Rotating before bounding: the Ising model in a tilted field on a single bond

Each site has a spin ½ with Pauli matrices X, Y, Z, and a string is a product of these. Enclose the lowest eigenvalue E₀ of
  (a) H = −Z₁Z₂ − 4X₁ − 4X₂ − 2Z₁ − 2Z₂
  (b) H = −2Z₁Z₂ − 3X₁ − 3X₂ − Z₁ − Z₂
  (c) H = −3Z₁Z₂ − 2X₁ − 2X₂ − Z₁ − Z₂

Bounds, including intermediate ones, are rounded outwards (lower ones down, upper ones up). Percentages come from the rounded numbers as printed.

(a) A sum Σ aP of mutually anticommuting strings squares to Σ a², so it is at least −√(Σ a²). Splitting the terms into such groups,
  −4X₁ − 2Z₁ ≥ −√(16 + 4) = −2√5
  −4X₂ − 2Z₂ ≥ −√(16 + 4) = −2√5
  −Z₁Z₂ ≥ −1
and E₀ ≥ −1 − 4√5 ≥ −9.9443.

A unitary U = exp(iθG/2) keeps the spectrum but changes this bound, so G and θ can be chosen to improve it. A string P that anticommutes with G becomes U†PU = cP + i·sPG, where c = cos θ and s = sin θ. G = Y₁Z₂ with c = 0.96, s = 0.28 sends
  −Z₁Z₂ → −0.96Z₁Z₂ − 0.28X₁, −4X₁ → −3.84X₁ + 1.12Z₁Z₂, −4X₂ → −3.84X₂ − 1.12Y₁Y₂, −2Z₁ → −1.92Z₁ − 0.56X₁Z₂
and gives H′ = 0.16Z₁Z₂ − 4.12X₁ − 3.84X₂ − 1.12Y₁Y₂ − 1.92Z₁ − 0.56X₁Z₂ − 2Z₂.

Grouping again,
  −4.12X₁ − 1.92Z₁ − 1.12Y₁Y₂ ≥ −4.682
  −3.84X₂ − 2Z₂ ≥ −4.33
  −0.56X₁Z₂ + 0.16Z₁Z₂ ≥ −0.583
so E₀ ≥ −9.595.

For an upper bound, use the original H and take the state (unnormalized, with Z = 1 on ↑):
  6|↑↑⟩ + 3|↑↓⟩ + 3|↓↑⟩ + 2|↓↓⟩ on sites 1 and 2, with ⟨X₁⟩ = ⟨X₂⟩ = 24/29, ⟨Z₁⟩ = ⟨Z₂⟩ = 16/29, ⟨Z₁Z₂⟩ = 11/29
This gives ⟨H⟩ = −11/29 − 4·(24/29) − 4·(24/29) − 2·(16/29) − 2·(16/29) = −267/29 ≤ −9.2068.

Hence −9.595 ≤ E₀ ≤ −9.2068, a gap of 4.2% of the trial energy's depth below the spectrum's mean (at 0). Numerically (uncertified) E₀ ≈ −9.2139, so the lower bound has 98% of the slack.

(b) Grouping the terms,
  −3X₁ − Z₁ ≥ −√(9 + 1) = −√10
  −3X₂ − 2Z₁Z₂ ≥ −√(9 + 4) = −√13
  −Z₂ ≥ −1
and E₀ ≥ −1 − √10 − √13 ≥ −7.7679.

G = Y₁Z₂ with c = 0.6, s = −0.8 sends
  −2Z₁Z₂ → −1.2Z₁Z₂ + 1.6X₁, −3X₁ → −1.8X₁ − 2.4Z₁Z₂, −3X₂ → −1.8X₂ + 2.4Y₁Y₂, −Z₁ → −0.6Z₁ + 0.8X₁Z₂
and gives H′ = −3.6Z₁Z₂ − 0.2X₁ − 1.8X₂ + 2.4Y₁Y₂ − 0.6Z₁ + 0.8X₁Z₂ − Z₂.
G = Y₁X₂ with c = 0.96, s = 0.28 sends
  −0.2X₁ → −0.192X₁ + 0.056Z₁X₂, 2.4Y₁Y₂ → 2.304Y₁Y₂ + 0.672Z₂, −0.6Z₁ → −0.576Z₁ − 0.168X₁X₂, −Z₂ → −0.96Z₂ + 0.28Y₁Y₂
and gives H″ = −3.6Z₁Z₂ − 0.192X₁ + 0.056Z₁X₂ − 1.8X₂ + 2.584Y₁Y₂ − 0.288Z₂ − 0.576Z₁ − 0.168X₁X₂ + 0.8X₁Z₂.

Grouping again,
  −0.192X₁ − 0.576Z₁ + 2.584Y₁Y₂ ≥ −2.655
  −1.8X₂ + 0.8X₁Z₂ − 3.6Z₁Z₂ ≥ −4.104
  −0.168X₁X₂ + 0.056Z₁X₂ − 0.288Z₂ ≥ −0.339
so E₀ ≥ −7.098.

For an upper bound, use the original H and take the state:
  2|↑↑⟩ + |↑↓⟩ + |↓↑⟩ + |↓↓⟩ on sites 1 and 2, with ⟨X₁⟩ = ⟨X₂⟩ = 6/7, ⟨Z₁⟩ = ⟨Z₂⟩ = ⟨Z₁Z₂⟩ = 3/7
This gives ⟨H⟩ = −2·(3/7) − 3·(6/7) − 3·(6/7) − 3/7 − 3/7 = −48/7 ≤ −6.8571.

Hence −7.098 ≤ E₀ ≤ −6.8571, a gap of 3.5% of the trial energy's depth below the spectrum's mean (at 0). Numerically E₀ ≈ −6.8761, so the lower bound has 92% of the slack.

(c) Grouping the terms,
  −2X₁ − Z₁ ≥ −√(4 + 1) = −√5
  −2X₂ − 3Z₁Z₂ ≥ −√(4 + 9) = −√13
  −Z₂ ≥ −1
and E₀ ≥ −1 − √5 − √13 ≥ −6.8417.

G = Y₁Z₂ with c = 0.6, s = 0.8 sends
  −3Z₁Z₂ → −1.8Z₁Z₂ − 2.4X₁, −2X₁ → −1.2X₁ + 1.6Z₁Z₂, −2X₂ → −1.2X₂ − 1.6Y₁Y₂, −Z₁ → −0.6Z₁ − 0.8X₁Z₂
and gives H′ = −0.2Z₁Z₂ − 3.6X₁ − 1.2X₂ − 1.6Y₁Y₂ − 0.6Z₁ − 0.8X₁Z₂ − Z₂.
G = Y₂ with c = 0.6, s = −0.8 sends
  −0.2Z₁Z₂ → −0.12Z₁Z₂ + 0.16Z₁X₂, −1.2X₂ → −0.72X₂ − 0.96Z₂, −0.8X₁Z₂ → −0.48X₁Z₂ + 0.64X₁X₂, −Z₂ → −0.6Z₂ + 0.8X₂
and gives H″ = −0.12Z₁Z₂ + 0.16Z₁X₂ − 3.6X₁ + 0.08X₂ − 1.56Z₂ − 1.6Y₁Y₂ − 0.6Z₁ − 0.48X₁Z₂ + 0.64X₁X₂.

Grouping again,
  −3.6X₁ − 0.6Z₁ − 1.6Y₁Y₂ ≥ −3.985
  0.08X₂ − 0.48X₁Z₂ − 0.12Z₁Z₂ ≥ −0.502
  0.64X₁X₂ + 0.16Z₁X₂ − 1.56Z₂ ≥ −1.694
so E₀ ≥ −6.181.

For an upper bound, use the original H and take the state:
  4|↑↑⟩ + |↑↓⟩ + |↓↑⟩ + |↓↓⟩ on sites 1 and 2, with ⟨X₁⟩ = ⟨X₂⟩ = 10/19, ⟨Z₁⟩ = ⟨Z₂⟩ = ⟨Z₁Z₂⟩ = 15/19
This gives ⟨H⟩ = −3·(15/19) − 2·(10/19) − 2·(10/19) − 15/19 − 15/19 = −115/19 ≤ −6.0526.

Hence −6.181 ≤ E₀ ≤ −6.0526, a gap of 2.1% of the trial energy's depth below the spectrum's mean (at 0). Numerically E₀ ≈ −6.0681, so the lower bound has 88% of the slack.